Choosing moments to bound the energy of uracil in the Hubbard model

The molecule is C₄H₄N₂O₂, with the SMILES O=C1C=CNC(=O)N1. Its eight heavy atoms, numbered in that order, have one π orbital each, and the eight bonds are 1–2–…–7, 2–8 and 6–8. The Hamiltonian is H = −t Σ hᵢⱼ + Σ εᵢnᵢ + U Σ nᵢ↑nᵢ↓, where hᵢⱼ = Σσ (c†ᵢσ cⱼσ + h.c.) hops along a bond. Here t = 1 and U = 8, so energies are in units of t. The site energy εᵢ is −1 on oxygens 1 and 7, −5.5 on nitrogens 5 and 8, and 0 elsewhere.

E₀ is the lowest energy of this finite lattice model with 10 π electrons. Which of 10 families of constraints raise a lower bound on it most?

Bounds are rounded outwards (lower ones down, upper ones up). Unless stated otherwise, gaps and percentages come from the printed numbers.

The Hückel levels are −6.0224, −5.6795, −1.8191, −1.4886, −0.9329, 0.4778, 0.8370 and 1.6278, so 10 free electrons close a shell below a gap of 1.4107, at a total of −31.89. With the interaction, the best determinant found, which breaks spin symmetry with |n↑ − n↓| up to 0.96, gives E₀ ≤ −9.7070, and a Lanczos vector of spin 0 over 3136 determinants gives E₀ ≤ −10.3398. Their difference, 0.6328, serves as the correlation energy.

A ground state makes the matrix ⟨A†B⟩ positive semidefinite for A, B in any list of operators, and has ⟨A†(Σnᵢ − 10)⟩ = 0, so the least ⟨H⟩ under these conditions is a lower bound. The first list has 1, cᵢσ, nᵢ, nᵢ↑nᵢ↓, cᵢ↑cᵢ↓, the spins Sᵢ and their adjoints. Averaging over spin rotations leaves 212 unknown moments, and the bound is −15.2042. No state has the optimal moments found. They make atom 2 empty, single and double with probabilities p₀ = 0.000, p₁ = 1.000 and p₂ = 0.000, for which Cauchy–Schwarz limits √(⟨h₁₂⟩² + ⟨h₂₃⟩² + ⟨h₂₈⟩²) to √(8p₁)(√p₀ + √p₂) = 0.00, yet they have √(1.755² + 0.885² + 0.353²) = 2.00.

At atom 2 the equations of motion are
  [c₂↑, H] = −c₁↑ − c₃↑ − c₈↑ + 8n₂↓c₂↑,
  [n₂↓c₂↑, H] = 8n₂↓c₂↑ − (n₂↓c₁↑ − S⁻₂c₁↓ + c†₁↓c₂↑c₂↓) − (n₂↓c₃↑ − S⁻₂c₃↓ + c†₃↓c₂↑c₂↓) − (n₂↓c₈↑ − S⁻₂c₈↓ + c†₈↓c₂↑c₂↓).
They suggest some of these 10 candidates, each taken together with adjoints, spin-rotated images and i ↔ j:
- Hubbard operators: nᵢ↓cᵢ↑ on the 8 atoms
- bond hops: c†ᵢσ cⱼσ′ on the 8 bonds
- spin-dressed electrons: Sᶻᵢcⱼ↑ + S⁻ᵢcⱼ↓ on the 8 bonds
- charge-dressed electrons: nᵢcⱼ↑ on the 8 bonds
- electron triples: cᵢ↑cᵢ↓cⱼ↑ on the 8 bonds
- assisted hops: Σσ (nᵢ,−σ − ½)c†ᵢσ cⱼσ on the 8 bonds
- distant spin dressings: Sᶻᵢcₖ↑ + S⁻ᵢcₖ↓ on the 10 pairs i, k two bonds apart
- distant hops: c†ᵢσ cₖσ′ on the 10 pairs i, k two bonds apart
- two-site density matrices: ρ ⪰ 0 on the 8 bonds
- three-site density matrices: ρ ⪰ 0 on the 10 connected triples

Each round tries every candidate left. The table gives the share of the remaining gap that it closes, and the best is kept. A row ends when its family is kept. We stop after six rounds. Figures for sets whose bounds aren't printed use unrounded values.

candidate | round 1 | round 2 | round 3 | round 4 | round 5 | round 6
Hubbard operators | 91% | 48% | 40% | 53%
bond hops | 88% | 61% | 45% | 26% | 10% | 12%
spin-dressed electrons | 0% | 56% | 56%
charge-dressed electrons | 73% | 16% | 0% | 7% | 19% | 26%
electron triples | 0% | 18% | 2% | 1% | 1% | 1%
assisted hops | 75% | 61%
distant spin dressings | 0% | 8% | 7% | 11% | 33%
distant hops | 0.5% | 33% | 39% | 14% | 3% | 7%
two-site density matrices | 71% | 0% | 0% | 0% | 0% | 0%
three-site density matrices | 92%

round | added | moments | largest block | seconds for the kept set | E₀ ≥ | gap/correlation energy
1 | three-site density matrices | 946 | 16 | 2.5 | −10.7134 | 59%
2 | assisted hops | 1202 | 48 | 5.1 | −10.4853 | 23%
3 | spin-dressed electrons | 1330 | 48 | 5.9 | −10.4043 | 10%
4 | Hubbard operators | 1416 | 48 | 6.2 | −10.3701 | 4.8%
5 | distant spin dressings | 1975 | 52 | 12 | −10.3602 | 3.2%
6 | charge-dressed electrons | 2491 | 68 | 20 | −10.3549 | 2.4%

The spin-dressed electrons work together with the three-site density matrices: they raise the bound by under 0.001 in round 1, but by 0.211 in round 2. Once the three-site density matrices are in, the gain from Hubbard operators falls from 4.421 to 0.181. Leaving one family out of the final set multiplies its gap by 1.65 (three-site density matrices), 1.00 (assisted hops), 3.3 (spin-dressed electrons), 3.5 (Hubbard operators), 1.62 (distant spin dressings) and 1.35 (charge-dressed electrons).

Here are some uncertified moments of the optima found, beside the trial state's.

moment | round 1 | round 2 | round 6 | trial state
⟨n₁⟩ | 1.038 | 1.034 | 1.026 | 1.024
⟨n₂⟩ | 1.009 | 1.016 | 1.011 | 1.011
⟨n₃⟩ | 1.012 | 1.014 | 1.010 | 1.009
⟨n₄⟩ | 1.039 | 1.030 | 1.025 | 1.024
⟨n₅⟩ | 1.915 | 1.913 | 1.933 | 1.936
⟨n₁↑n₁↓⟩ | 0.058 | 0.053 | 0.044 | 0.042
⟨n₂↑n₂↓⟩ | 0.059 | 0.068 | 0.059 | 0.057
⟨n₃↑n₃↓⟩ | 0.053 | 0.053 | 0.045 | 0.045
⟨n₄↑n₄↓⟩ | 0.068 | 0.062 | 0.053 | 0.051
⟨n₅↑n₅↓⟩ | 0.915 | 0.914 | 0.933 | 0.936
⟨h₁₂⟩ | 0.879 | 0.878 | 0.854 | 0.861
⟨h₂₃⟩ | 0.622 | 0.546 | 0.471 | 0.446
⟨h₂₈⟩ | 0.505 | 0.464 | 0.378 | 0.367
⟨h₃₄⟩ | 0.861 | 0.884 | 0.843 | 0.844
⟨h₄₅⟩ | 0.471 | 0.438 | 0.358 | 0.347
⟨S₁·S₂⟩ | −0.561 | −0.585 | −0.596 | −0.611
⟨S₂·S₃⟩ | −0.275 | −0.226 | −0.216 | −0.201
⟨S₂·S₈⟩ | −0.034 | −0.033 | −0.009 | −0.007
⟨S₃·S₄⟩ | −0.561 | −0.595 | −0.607 | −0.616

The mean occupations per one-electron orbital, each rounded on its own, are:

level | round 1 | round 2 | round 6 | trial state
−6.0224 | 1.984 | 1.981 | 1.987 | 1.987
−5.6795 | 1.998 | 1.996 | 1.995 | 1.996
−1.8191 | 1.284 | 1.351 | 1.516 | 1.514
−1.4886 | 1.514 | 1.551 | 1.434 | 1.433
−0.9329 | 1.839 | 1.545 | 1.328 | 1.321
0.4778 | 0.423 | 0.629 | 0.698 | 0.694
0.8370 | 0.636 | 0.651 | 0.580 | 0.581
1.6278 | 0.322 | 0.296 | 0.463 | 0.474

With the multipliers checked in interval arithmetic, the families kept give −10.3549 ≤ E₀ ≤ −10.3398.